Forces and potentials from energy bounds for ¹Σ⁺, ³Σ⁺ and ³Π in two electrons on charges 5/2 and 3/2 at R = 0.6 bohr

Two electrons move in the continuum around fixed point charges: X(1) and X(2) are a distance R apart, where R = 0.6. In atomic units Ĥ = h₁ + h₂ + 1/r₁₂, with h = −∇²/2 − (5/2)/r_X(1) − (3/2)/r_X(2). Energies omit the Coulomb energy among the centres, (15/4)/0.6 = 6.25. The point group is C∞v, of whose rotations about the z axis only multiples of 45° are used to sort the states. In each of the sectors ¹Σ⁺ (totally symmetric), ³Σ⁺ and ³Π (transforming like x), the levels are E₀ ≤ E₁ ≤ …, with each multiplet counted once. What does an enclosure of E₀ prove about the exact state?

Bounds are rounded outwards (lower ones and ρ down, upper ones up), and the factor 2λ + 2c − s is rounded up. Relative widths come from the printed numbers.

Certified lower bounds on the levels of h include −5.628 (1σ), −2.316 (2σ), −1.871 (1π), −1.660 (3σ), −0.969 (4σ), −0.896 (2π) and −0.851 (3π). Their sums bound the levels of Ĥ, as the repulsion is positive. Bazley's projection, 1/r₁₂ ≥ (Q r₁₂ Q)⁻¹ with Q spanned by the pairs of 43 orbitals, restores part of it:

sector | some low configurations without repulsion | Bazley's E₀ ≥ | Bazley's E₁ ≥
¹Σ⁺ | (1σ)² −11.256, 1σ 2σ −7.944, 1σ 3σ −7.288 | −9.703 | −6.909
³Σ⁺ | 1σ 2σ −7.944, 1σ 3σ −7.288, 1σ 4σ −6.597 | −7.107 | −6.714
³Π | 1σ 1π −7.499, 1σ 2π −6.524, 1σ 3π −6.479 | −6.776 | −6.138

A normalized ψ of K correlated Gaussians has λ = ⟨Ĥ⟩ and r = (Ĥ − λ)ψ. Even with half its kinetic energy, h is certified to stay above −9. So with T the electrons' kinetic energy and any s > 0, Ĥ + c ≥ (T + s)/2 for c = 18 + s/2. Given ρ ≤ E₁ and μ ≥ ⟨r|(Ĥ + c)⁻¹|r⟩, the weighted Temple inequality bounds λ − E₀ by ε = μ(ρ + c)/(ρ − λ). Where Bazley's bound on E₀ is closer, ε is the distance to that. The part χ of ψ orthogonal to the exact state lies above ρ and has ⟨χ|Ĥ − E₀|χ⟩ ≤ ε, so ‖χ‖² ≤ b = ε/(ρ − λ) and ⟨χ|T|χ⟩ ≤ τ = 2ε + (2λ + 2c − s)b. By hydrogen's inequality ⟨χ|1/r|χ⟩ ≤ ‖χ‖‖∇χ‖, its 1/r₁₂ is at most √(bτ), and its Σ1/r over both electrons twice that. For an operator A ≥ 0, √⟨A⟩ obeys the triangle inequality, so the exact mean lies between the two values (√⟨ψ|A|ψ⟩ ± √⟨χ|A|χ⟩)², once the larger is divided by 1 − b. Each step is rounded outwards, with μ covering the rounding of λ, and each ± has one more unit in its last digit for the rounding of the root before it.

¹Σ⁺ has ρ = −6.909, s = 5 and c = 20.5. Some smaller bases give:

K | λ | μ | ε | b | τ | √(T in ψ) ± √τ | exact T
32 | −9.62466 | 0.00121 | 0.00606 | 0.00224 | 0.0497 | 2.554 ± 0.224 | [5.4, 7.8]
64 | −9.625099 | 9.19×10⁻⁵ | 0.000460 | 0.000170 | 0.00377 | 2.5537 ± 0.0616 | [6.21, 6.85]
128 | −9.6251311 | 7.14×10⁻⁶ | 0.0000358 | 1.32×10⁻⁵ | 0.000293 | 2.5538 ± 0.0173 | [6.43, 6.62]

At K = 256 (22 s), λ = −9.62513346 and μ = 7.84×10⁻⁷. Rounding up, ε = 0.00000393, b = 0.00000393/2.71613346 = 1.45×10⁻⁶, τ = 2·0.00000393 + 16.75·1.45×10⁻⁶ = 3.22×10⁻⁵ and √(bτ) = 6.84×10⁻⁶.

A | mean in ψ | its root ± √(bound in χ) | exact mean | relative width
T | 6.521657 | 2.55375 ± 0.00569 | [6.492, 6.551] | 0.90%
1/r₁₂ | 1.513369 | 1.23019 ± 0.00263 | [1.506, 1.520] | 0.93%
Σ1/r_X(1) | 4.834565 | 2.19876 ± 0.00371 | [4.818, 4.851] | 0.68%
Σ1/r_X(2) | 3.715832 | 1.92765 ± 0.00371 | [3.701, 3.731] | 0.81%

³Σ⁺ has ρ = −6.714, s = 5 and c = 20.5. Some smaller bases give:

K | λ | μ | ε | b | τ | √(T in ψ) ± √τ | exact T
32 | −7.094 | 0.00520 | 0.013 | 0.0343 | 0.775 | 2.409 ± 0.882 | [2.3, 11.3]
64 | −7.0965 | 0.000479 | 0.0105 | 0.0275 | 0.621 | 2.409 ± 0.790 | [2.6, 10.6]
128 | −7.09673 | 4.38×10⁻⁵ | 0.00158 | 0.00413 | 0.0933 | 2.409 ± 0.307 | [4.4, 7.5]

At K = 256 (17 s), λ = −7.096746 and μ = 5.44×10⁻⁶. Rounding up, ε = 0.000196, b = 0.000196/0.382746 = 0.000513, τ = 2·0.000196 + 21.81·0.000513 = 0.0116 and √(bτ) = 0.00244.

A | mean in ψ | its root ± √(bound in χ) | exact mean | relative width
T | 5.8015 | 2.409 ± 0.109 | [5.2, 6.4] | 21%
1/r₁₂ | 0.79227 | 0.8901 ± 0.0495 | [0.70, 0.89] | 24%
Σ1/r_X(1) | 3.63687 | 1.9071 ± 0.0700 | [3.37, 3.92] | 15%
Σ1/r_X(2) | 3.06559 | 1.7509 ± 0.0700 | [2.82, 3.32] | 16%

³Π has ρ = −6.138, s = 5 and c = 20.5 (its Gaussians also reach ³Φ, which Bazley's bound puts above −6.038). Some smaller bases give:

K | λ | μ | ε | b | τ | √(T in ψ) ± √τ | exact T
32 | −6.7677 | 0.000744 | 0.0083 | 0.0132 | 0.314 | 2.208 ± 0.562 | [2.7, 7.8]
64 | −6.76804 | 0.000134 | 0.00306 | 0.00486 | 0.116 | 2.209 ± 0.342 | [3.4, 6.6]
128 | −6.768084 | 2.38×10⁻⁵ | 0.000543 | 0.000862 | 0.0205 | 2.209 ± 0.145 | [4.2, 5.6]

At K = 256 (34 s), λ = −6.768091 and μ = 6.64×10⁻⁶. Rounding up, ε = 0.000152, b = 0.000152/0.630091 = 0.000242, τ = 2·0.000152 + 22.47·0.000242 = 0.00575 and √(bτ) = 0.00118.

A | mean in ψ | its root ± √(bound in χ) | exact mean | relative width
T | 4.87786 | 2.2086 ± 0.0760 | [4.54, 5.23] | 14%
1/r₁₂ | 0.66938 | 0.8182 ± 0.0345 | [0.61, 0.73] | 18%
Σ1/r_X(1) | 3.34119 | 1.8279 ± 0.0487 | [3.16, 3.53] | 11%
Σ1/r_X(2) | 2.64157 | 1.6253 ± 0.0487 | [2.48, 2.81] | 12%

The total energy E is E₀ ∈ [λ − ε, λ] plus the centres' own 6.25. The virial theorem gives the force on a uniform stretch, −R dE/dR = E + ⟨T⟩:

state | E | E + ⟨T⟩ | dE/dR | the frame tends to
¹Σ⁺ | [−3.3752, −3.3751] | [3.1168, 3.1759] | [−5.294, −5.194] | expand
³Σ⁺ | [−0.8470, −0.8467] | [4.3530, 5.5533] | [−9.3, −7.2] | expand
³Π | [−0.5183, −0.5180] | [4.0217, 4.7120] | [−7.9, −6.7] | expand

The exact means are ordered (with overlapping ones in braces) as follows.
T: {³Π, ³Σ⁺} < ¹Σ⁺
1/r₁₂: {³Π, ³Σ⁺} < ¹Σ⁺
Σ1/r_X(1): {³Π, ³Σ⁺} < ¹Σ⁺
Σ1/r_X(2): ³Π < ³Σ⁺ < ¹Σ⁺